Ground state of a quantum tree with seven Dirichlet ends

The wires are AB, BC, BD, DE, DF, FG, FH, HI, HJ, IK, IL, KM, AO, AO, CO, CO, KO, LO, LO of length 1. On each, the Hamiltonian is −d²/dx². At an end marked O, ψ = 0. At the vertices A to M, ψ is continuous and its outgoing slopes add up to zero. Bound the lowest level λ₁.

Bounds are rounded outwards (lower ones down, upper ones up), and the tabulated energies are rounded up. Gaps come from the printed bounds.

The total length is 19, and cutting DE, FG, HJ or KM would isolate a part from O, so rearrangement onto an interval with one free end gives λ₁ ≥ π²/1444 ≥ 0.00683.

The torsion function w solves −w″ = 1. Its vertex values, named after the vertices, obey Σ(own − neighbour's)/ℓ = Σℓ/2, summed over a vertex's wires, of lengths ℓ:

6A − 2B = 3
−2A + 6B − 2C − 2D = 3
−2B + 6C = 3
−2B + 6D − 2E − 2F = 3
−2D + 2E = 1
−2D + 6F − 2G − 2H = 3
−2F + 2G = 1
−2F + 6H − 2I − 2J = 3
−2H + 6I − 2K − 2L = 3
−2H + 2J = 1
−2I + 6K − 2M = 3
−2I + 6L = 3
−2K + 2M = 1

So (A, B, C, D, E, F, G, H, I, J, K, L, M) = (603, 1338, 603, 2337, 2494, 2708, 2865, 2451, 1566, 2608, 1097, 679, 1254)/314.

wire | ℓ | w, with x from the first end | maximum | ∫w | ∫w²
AB | 1 | 603/314 + 446x/157 − x²/2 | 4.261 at B | 3.1741 | 10.53288
BC | 1 | 669/157 − 289x/157 − x²/2 | 4.261 at B | 3.1741 | 10.53288
BD | 1 | 669/157 + 578x/157 − x²/2 | 7.443 at D | 5.9352 | 36.07202
DE | 1 | 2337/314 + x − x²/2 | 7.943 at E | 7.7760 | 60.48853
DF | 1 | 2337/314 + 264x/157 − x²/2 | 8.624 at F | 8.1168 | 65.99972
FG | 1 | 1354/157 + x − x²/2 | 9.1242 at G | 8.9575 | 80.25969
FH | 1 | 1354/157 − 50x/157 − x²/2 | 8.624 at F | 8.2983 | 68.91902
HI | 1 | 2451/314 − 364x/157 − x²/2 | 7.806 at H | 6.4798 | 42.65157
HJ | 1 | 2451/314 + x − x²/2 | 8.306 at J | 8.1391 | 66.26661
IK | 1 | 783/157 − 156x/157 − x²/2 | 4.987 at I | 4.3238 | 18.88237
IL | 1 | 783/157 − 365x/157 − x²/2 | 4.987 at I | 3.6582 | 14.04860
KM | 1 | 1097/314 + x − x²/2 | 3.994 at M | 3.8270 | 14.66787
AO | 1 | 603/314 − 223x/157 − x²/2 | 1.920 at A | 1.0435 | 1.39765
AO | 1 | 603/314 − 223x/157 − x²/2 | 1.920 at A | 1.0435 | 1.39765
CO | 1 | 603/314 − 223x/157 − x²/2 | 1.920 at C | 1.0435 | 1.39765
CO | 1 | 603/314 − 223x/157 − x²/2 | 1.920 at C | 1.0435 | 1.39765
KO | 1 | 1097/314 − 470x/157 − x²/2 | 3.494 at K | 1.8301 | 4.36795
LO | 1 | 679/314 − 261x/157 − x²/2 | 2.162 at L | 1.1645 | 1.74722
LO | 1 | 679/314 − 261x/157 − x²/2 | 2.162 at L | 1.1645 | 1.74722

For a positive function, the least value of −w″/w is a lower bound (Barta), so λ₁ ≥ 1/max w ≥ 0.1095. As a trial state, w gives λ₁ ≤ ∫w/∫w² ≈ 80.193/502.77, at most 0.1596.

Grounding one more vertex (ψ = 0 there) gives a lowest level of at most λ₂. The new torsion function peaks at 8.521 for A, 227/34 for B, 8.521 for C, 85/18 for D, 6.217 for E, 27/10 for F, 4.845 for G, 43/10 for H, 237/38 for I, 255/44 for J, 8.047 for K, 8.392 for L and 69/8 for M. With F grounded it has A = 25/22, B = 21/11, C = 25/22, D = 43/22, E = 27/11, G = 1/2, H = 11/5, I = 12/5, J = 27/10, K = 11/5, L = 13/10, M = 27/10 and peaks at J and at M, so Barta gives λ₂ ≥ 0.370.

The energy of w is 80.193/502.77 ≈ 0.1595, and its variance is 19/502.77 − 0.1595² ≈ 0.01235. Temple's bound is 0.1595 − 0.01235/(0.37 − 0.1595), so λ₁ ≥ 0.1008, no better than Barta's 0.1095. Each further step solves −v″ = w and replaces w by v. The table gives its energy and variance, and Temple's bound both with λ₂ ≥ 0.37 and with λ₂ ≥ 0.504, which an exact count of levels proves.

step | upper | variance | lower, with 0.37 | with 0.504 | smaller gap/upper | time so far
1 | 0.15951 | 0.01235 | 0.1008 | 0.1236 | 23% | <1 ms
2 | 0.150911 | 0.0001714 | 0.15012 | 0.15042 | 0.33% | 3 ms
3 | 0.1506704 | 5.9×10⁻⁶ | 0.150643 | 0.150653 | 0.012% | 5 ms
4 | 0.150660216 | 2.8×10⁻⁷ | 0.15065893 | 0.15065942 | 0.00053% | 10 ms